Effective mass along ∇x from the ground state's density, in a tetragonal lattice with space group P4₂

In the infinite continuum, H = −∇² + (∇²√ρ)/√ρ has ground state √ρ, where

ρ = 1 + 0.15 C₁ + 0.2 C₂ + 0.4 C₃ + 0.25 C₄
C₁ = cos x + cos y
C₂ = sin 2z
C₃ = cos x cos z − cos y cos z
C₄ = sin x sin y cos z

The coordinates are the phases of the reciprocal basis vectors, in which ∇² = ∂x² + ∂y² + 0.25∂z². For small k along ∇x the lowest band is φ|k|². Bound φ = m/m*, which is also a mean-field condensate's superfluid fraction at this density.

Bounds and percentage ranges are rounded outwards (lower limits down, upper ones up). Percentages come from the printed numbers.

For periodic u, the state √ρ exp(iκ(x + u)) has energy κ²J, where J = ⟨ρ|∇(x + u)|²⟩ is a mean over the cell. The best u is exact to order κ², so φ = min J. Subdividing the cell proves 0.11 ≤ ρ ≤ 1.89, so φ ≥ 0.11. By Cauchy–Schwarz, any conserved current also gives a lower bound. A uniform one gives φ ≥ 1/⟨1/ρ⟩ ≥ 0.82, and straight streamlines (Leggett) the mean of each line's harmonic mean, φ ≥ 0.93. At fixed x, ρ averages to 1 + 0.15 cos x, so the best u(x) gives the harmonic mean of that, φ ≤ 0.989.

Any u has a residual r = ∇·ρ∇(x + u), and correcting it would lower J by exactly ⟨r (−∇·ρ∇)⁻¹ r⟩. Replacing ρ there by its extremes puts the minimum between J − R/0.11 and J − R/1.89, where R = ⟨r (−∇²)⁻¹ r⟩. These 40 waves are needed, with −∇²f = tf:

wave | t | mean square
f₁ = sin x | 1 | 1/2
f₂ = sin x cos z | 1.25 | 1/4
f₃ = sin(x + y) cos z | 2.25 | 1/4
f₄ = sin(x − y) cos z | 2.25 | 1/4
f₅ = sin y | 1 | 1/2
f₆ = sin x sin z | 1.25 | 1/4
f₇ = sin y cos z | 1.25 | 1/4
f₈ = sin(x + y) | 2 | 1/2
f₉ = sin x sin 2z | 2 | 1/4
f₁₀ = sin x cos 2z | 2 | 1/4
f₁₁ = sin(x − y) | 2 | 1/2
f₁₂ = sin y cos 2z | 2 | 1/4
f₁₃ = sin(x + y) sin z | 2.25 | 1/4
f₁₄ = sin(x − y) sin z | 2.25 | 1/4
f₁₅ = sin(x + y) cos 2z | 3 | 1/4
f₁₆ = sin(x − y) cos 2z | 3 | 1/4
f₁₇ = sin x sin 3z | 3.25 | 1/4
f₁₈ = sin 2x | 4 | 1/2
f₁₉ = sin 2y | 4 | 1/2
f₂₀ = sin 2x cos z | 4.25 | 1/4
f₂₁ = sin(x + y) sin 3z | 4.25 | 1/4
f₂₂ = sin(x − y) sin 3z | 4.25 | 1/4
f₂₃ = sin(2x + y) | 5 | 1/2
f₂₄ = sin 2x cos 2z | 5 | 1/4
f₂₅ = sin(2x − y) | 5 | 1/2
f₂₆ = sin(x + 2y) | 5 | 1/2
f₂₇ = sin(x − 2y) | 5 | 1/2
f₂₈ = sin 2y cos 2z | 5 | 1/4
f₂₉ = sin(2x + y) cos z | 5.25 | 1/4
f₃₀ = sin(2x − y) cos z | 5.25 | 1/4
f₃₁ = sin(x + 2y) cos z | 5.25 | 1/4
f₃₂ = sin(x − 2y) cos z | 5.25 | 1/4
f₃₃ = sin(2x + y) cos 2z | 6 | 1/4
f₃₄ = sin(2x − y) cos 2z | 6 | 1/4
f₃₅ = sin(x + 2y) cos 2z | 6 | 1/4
f₃₆ = sin(x − 2y) cos 2z | 6 | 1/4
f₃₇ = sin(2x + 2y) | 8 | 1/2
f₃₈ = sin(2x − 2y) | 8 | 1/2
f₃₉ = sin(2x + 2y) cos 2z | 9 | 1/4
f₄₀ = sin(2x − 2y) cos 2z | 9 | 1/4

∇x·∇C₁ = −f₁, ∇x·∇C₂ = 0, ∇x·∇C₃ = −f₂ and ∇x·∇C₄ = 0.5 f₃ − 0.5 f₄. So u = 0 has r = −0.15 f₁ − 0.4 f₂ + 0.125 f₃ − 0.125 f₄ and R = 0.15²×(1/2)/1 + 0.4²×(1/4)/1.25 + 0.125²×(1/4)/2.25 + 0.125²×(1/4)/2.25 ≈ 0.04672, giving 0.575 ≤ φ ≤ 0.976, which gains nothing from below. Next vary u in f₁, f₂, f₃ and f₄.

−∇·(C₁∇f₁) = (1/2) f₈ + (1/2) f₁₁ + f₁₈
−∇·(C₂∇f₁) = f₉
−∇·(C₃∇f₁) = −(1/2) f₃ − (1/2) f₄ + f₂₀
−∇·(C₄∇f₁) = −(1/2) f₂₉ + (1/2) f₃₀
−∇·(C₁∇f₂) = (5/8) f₃ + (5/8) f₄ + (9/8) f₂₀
−∇·(C₂∇f₂) = (3/8) f₆ + (7/8) f₁₇
−∇·(C₃∇f₂) = −(1/4) f₈ − (1/4) f₁₁ − (3/8) f₁₅ − (3/8) f₁₆ + (1/2) f₁₈ + (5/8) f₂₄
−∇·(C₄∇f₂) = (1/8) f₁₂ − (1/4) f₂₃ + (1/4) f₂₅ − (5/16) f₃₃ + (5/16) f₃₄
−∇·(C₁∇f₃) = (5/8) f₂ + (5/8) f₇ + (13/8) f₂₉ + (13/8) f₃₁
−∇·(C₂∇f₃) = (7/8) f₁₃ + (11/8) f₂₁
−∇·(C₃∇f₃) = −(1/4) f₁ + (1/4) f₅ − (3/8) f₁₀ + (3/8) f₁₂ + (3/4) f₂₃ − (3/4) f₂₆ + (7/8) f₃₃ − (7/8) f₃₅
−∇·(C₄∇f₃) = (1/4) f₁₈ + (1/4) f₁₉ + (5/16) f₂₄ + (5/16) f₂₈ − (1/2) f₃₇ − (9/16) f₃₉
−∇·(C₁∇f₄) = (5/8) f₂ − (5/8) f₇ + (13/8) f₃₀ + (13/8) f₃₂
−∇·(C₂∇f₄) = (7/8) f₁₄ + (11/8) f₂₂
−∇·(C₃∇f₄) = −(1/4) f₁ − (1/4) f₅ − (3/8) f₁₀ − (3/8) f₁₂ + (3/4) f₂₅ − (3/4) f₂₇ + (7/8) f₃₄ − (7/8) f₃₆
−∇·(C₄∇f₄) = −(1/4) f₁₈ + (1/4) f₁₉ − (5/16) f₂₄ + (5/16) f₂₈ + (1/2) f₃₈ + (9/16) f₄₀

With coefficients c₁, c₂, c₃ and c₄, J = 1 + 0.15 c₁ + 0.2 c₂ − 0.0625 c₃ + 0.0625 c₄ + 0.5 c₁² − 0.1 c₁c₃ − 0.1 c₁c₄ + 0.3125 c₂² + 0.046875 c₂c₃ + 0.046875 c₂c₄ + 0.5625 c₃² + 0.5625 c₄². Near its minimum, u = −0.15 f₁ − 0.32 f₂ + 0.06 f₃ − 0.06 f₄ has J ≈ 0.9533 and
r = −0.01 f₃ + 0.01 f₄ − 0.012 f₅ + 0.024 f₆ − 0.01125 f₇ − 0.02075 f₈ + 0.03 f₉ − 0.02075 f₁₁ − 0.008 f₁₂ − 0.0105 f₁₃ + 0.0105 f₁₄ − 0.048 f₁₅ − 0.048 f₁₆ + 0.056 f₁₇ + 0.079 f₁₈ + 0.114 f₂₀ − 0.0165 f₂₁ + 0.0165 f₂₂ − 0.038 f₂₃ + 0.070625 f₂₄ + 0.038 f₂₅ + 0.018 f₂₆ − 0.018 f₂₇ − 0.033375 f₂₉ + 0.033375 f₃₀ − 0.014625 f₃₁ + 0.014625 f₃₂ − 0.046 f₃₃ + 0.046 f₃₄ + 0.021 f₃₅ − 0.021 f₃₆ + 0.0075 f₃₇ + 0.0075 f₃₈ + 0.0084375 f₃₉ + 0.0084375 f₄₀.
Then R ≈ 0.0037504 (its largest parts being 21% from f₁₈, 20% from f₂₀ and 6.6% from f₂₄), so 0.919 ≤ φ ≤ 0.952. The best u has the symmetry of ∇x·∇ρ, and all such waves up to a cutoff give:

symmetrized waves in u | J ≤ | φ ≥ | φ ≤ | width/(1 − φ) | time
16 with t ≤ 2.25 | 0.953 | 0.923 | 0.952 | 56% | 1 ms
46 with t ≤ 5 | 0.9496 | 0.9424 | 0.9492 | 13% | 1 ms
110 with t ≤ 9 | 0.9488 | 0.9465 | 0.9487 | 4.3% | 2 ms
246 with t ≤ 15.25 | 0.94848 | 0.94810 | 0.94846 | 0.70% | 5 ms
370 with t ≤ 20 | 0.94843 | 0.94828 | 0.94843 | 0.29% | 8 ms

So 1.05437 ≤ m*/m ≤ 1.05455. Second order in ρ − 1 gives 1 − 0.04672, which is provably too high, by 9.4% to 9.7% of 1 − φ. Along ∇z, φ lies in [0.9598, 0.9599], so that direction is lighter.

Changing the modulation gives:

ρ | second order | certified φ
1 + 0.075 C₁ + 0.1 C₂ + 0.2 C₃ + 0.125 C₄ | 0.9883 | [0.9880, 0.9881]
1 + 0.2 C₂ + 0.4 C₃ + 0.25 C₄ | 0.9645 | [0.9610, 0.9612]
1 + 0.15 C₁ + 0.4 C₃ + 0.25 C₄ | 0.9533 | [0.9493, 0.9494]
1 + 0.15 C₁ + 0.2 C₂ + 0.25 C₄ | 0.9853 | [0.9848, 0.9849]
1 + 0.15 C₁ + 0.2 C₂ + 0.4 C₃ | 0.9568 | [0.9526, 0.9528]